Ground-state positivity for the Ising model in a tilted field on an open chain of four sites

Each site has a spin ½ with Pauli matrices X, Y, Z, and a string is a product of these. Without a trial state, bound ⟨O⟩ from below in every ground state, for
  (a) H = 4Z₁Z₂ + 4Z₂Z₃ + 4Z₃Z₄ − 2X₁ − 2X₂ − 2X₃ − 2X₄ − Z₁ − Z₂ − Z₃ − Z₄
    O = −Z₁Z₂
  (b) H = Z₁Z₂ + Z₂Z₃ + Z₃Z₄ − 4X₁ − 4X₂ − 4X₃ − 4X₄ − 2Z₁ − 2Z₂ − 2Z₃ − 2Z₄
    O = Z₄
  (c) H = −Z₁Z₂ − Z₂Z₃ − Z₃Z₄ − 4X₁ − 4X₂ − 4X₃ − 4X₄ − Z₁ − Z₂ − Z₃ − Z₄
    O = X₄

Lower bounds are rounded down. Percentages come from the rounded numbers as printed.

(a) No operator A can lower a ground state's energy E₀, so ⟨A†[H, A]⟩ = ⟨A†(H − E₀)A⟩ ≥ 0. Write Re for the Hermitian part. Squares have nonnegative means in any state. A commutator with H has mean 0 in any eigenstate. Take
  A₁ = 3Y₁ + 2iX₁Z₂ + 2iZ₁
    [H, A₁] = −24iX₁Z₂ − 24Y₁ − 12iZ₁ − 8X₁Y₂ + 6iX₁ + 4Y₁Z₂
    Re(A₁†[H, A₁]) = −144 − 120Z₁Z₂ + 84X₁ + 16X₂ + 26Z₁ + 24Z₂ − 8X₁Z₂ − 16Y₁Y₂
  A₂ = 7 + 6Z₁Z₂ − 4X₁ − 2Z₁ − iZ₁Y₂
    A₂†A₂ = 106 + 84Z₁Z₂ − 56X₁ − 28Z₁ − 24Z₂ − 12X₂ + 8Y₁Y₂
  i[H, Y₁Z₂]/2 = 4X₁ + 2Z₁Z₂ − 2Y₁Y₂ − X₁Z₂, whose mean is 0
Let W = 17Re(A₁†[H, A₁]) + 16A₂†A₂ − 133(i[H, Y₁Z₂]/2), and compare it with O term by term:
operator | coefficient in W | in 962·O
Z₁Z₂ | 17·(−120) + 16·84 − 133·2 = −962 | −962
X₁ | 17·84 + 16·(−56) − 133·4 = 0 | 0
X₂ | 17·16 + 16·(−12) = 80 | 0
Z₁ | 17·26 + 16·(−28) = −6 | 0
Z₂ | 17·24 + 16·(−24) = 24 | 0
X₁Z₂ | 17·(−8) − 133·(−1) = −3 | 0
Y₁Y₂ | 17·(−16) + 16·8 − 133·(−2) = 122 | 0
1 | 17·(−144) + 16·106 = −752 | 0
So 962·O = W + 752 − 80X₂ + 6Z₁ − 24Z₂ + 3X₁Z₂ − 122Y₁Y₂. As ⟨W⟩ ≥ 0 and no string's mean exceeds 1 in size, ⟨O⟩ ≥ (752 − 80 − 6 − 24 − 3 − 122)/962 = 517/962 ≥ 0.5374.

Numerically (uncertified) the mean is 0.797, of which the bound proves 67%.

(b) Take
  A₁ = Y₄ + iZ₄
    [H, A₁] = −2iZ₃X₄ − 8iZ₄ − 8Y₄ + 4iX₄
    Re(A₁†[H, A₁]) = −16 + 16X₄ − 2Z₃Z₄ + 4Z₄
  A₂ = 2 + 5Z₃Z₄ − 3X₄ − 6iY₄
    A₂†A₂ = 74 + 20Z₃Z₄ − 12X₄ − 60Z₃X₄ − 36Z₄
  i[H, Y₄]/2 = Z₃X₄ + 4Z₄ − 2X₄, whose mean is 0
Let W = 10Re(A₁†[H, A₁]) + A₂†A₂ + 71(i[H, Y₄]/2):
operator | in W | in 288·O
Z₄ | 10·4 − 36 + 71·4 = 288 | 288
X₄ | 10·16 − 12 + 71·(−2) = 6 | 0
Z₃Z₄ | 10·(−2) + 20 = 0 | 0
Z₃X₄ | −60 + 71 = 11 | 0
1 | 10·(−16) + 74 = −86 | 0
So 288·O = W + 86 − 6X₄ − 11Z₃X₄. Thus ⟨O⟩ ≥ (86 − 6 − 11)/288 = 23/96 ≥ 0.2395.

Numerically the mean is 0.382, of which the bound proves 63%.

(c) Take
  A₁ = 9Z₄ − 8iY₄
    [H, A₁] = 16Z₃X₄ + 72iY₄ − 64Z₄ + 16X₄
    Re(A₁†[H, A₁]) = −1152 + 128Z₃Z₄ + 1160X₄ + 128Z₄
  A₂ = 4X₄ − 7Z₃Z₄ − Z₄ + 8iZ₃Y₄
    A₂†A₂ = 130 − 64Z₃Z₄ + 14Z₃ − 112X₄ − 16Z₃X₄
  i[H, Y₄]/2 = −Z₃X₄ + 4Z₄ − X₄, whose mean is 0
Let W = Re(A₁†[H, A₁]) + 2A₂†A₂ − 32(i[H, Y₄]/2):
operator | in W | in 968·O
X₄ | 1160 + 2·(−112) − 32·(−1) = 968 | 968
Z₃Z₄ | 128 + 2·(−64) = 0 | 0
Z₄ | 128 − 32·4 = 0 | 0
Z₃ | 2·14 = 28 | 0
Z₃X₄ | 2·(−16) − 32·(−1) = 0 | 0
1 | −1152 + 2·130 = −892 | 0
So 968·O = W + 892 − 28Z₃. Thus ⟨O⟩ ≥ (892 − 28)/968 = 108/121 ≥ 0.8925.

Numerically the mean is 0.943, of which the bound proves 95%.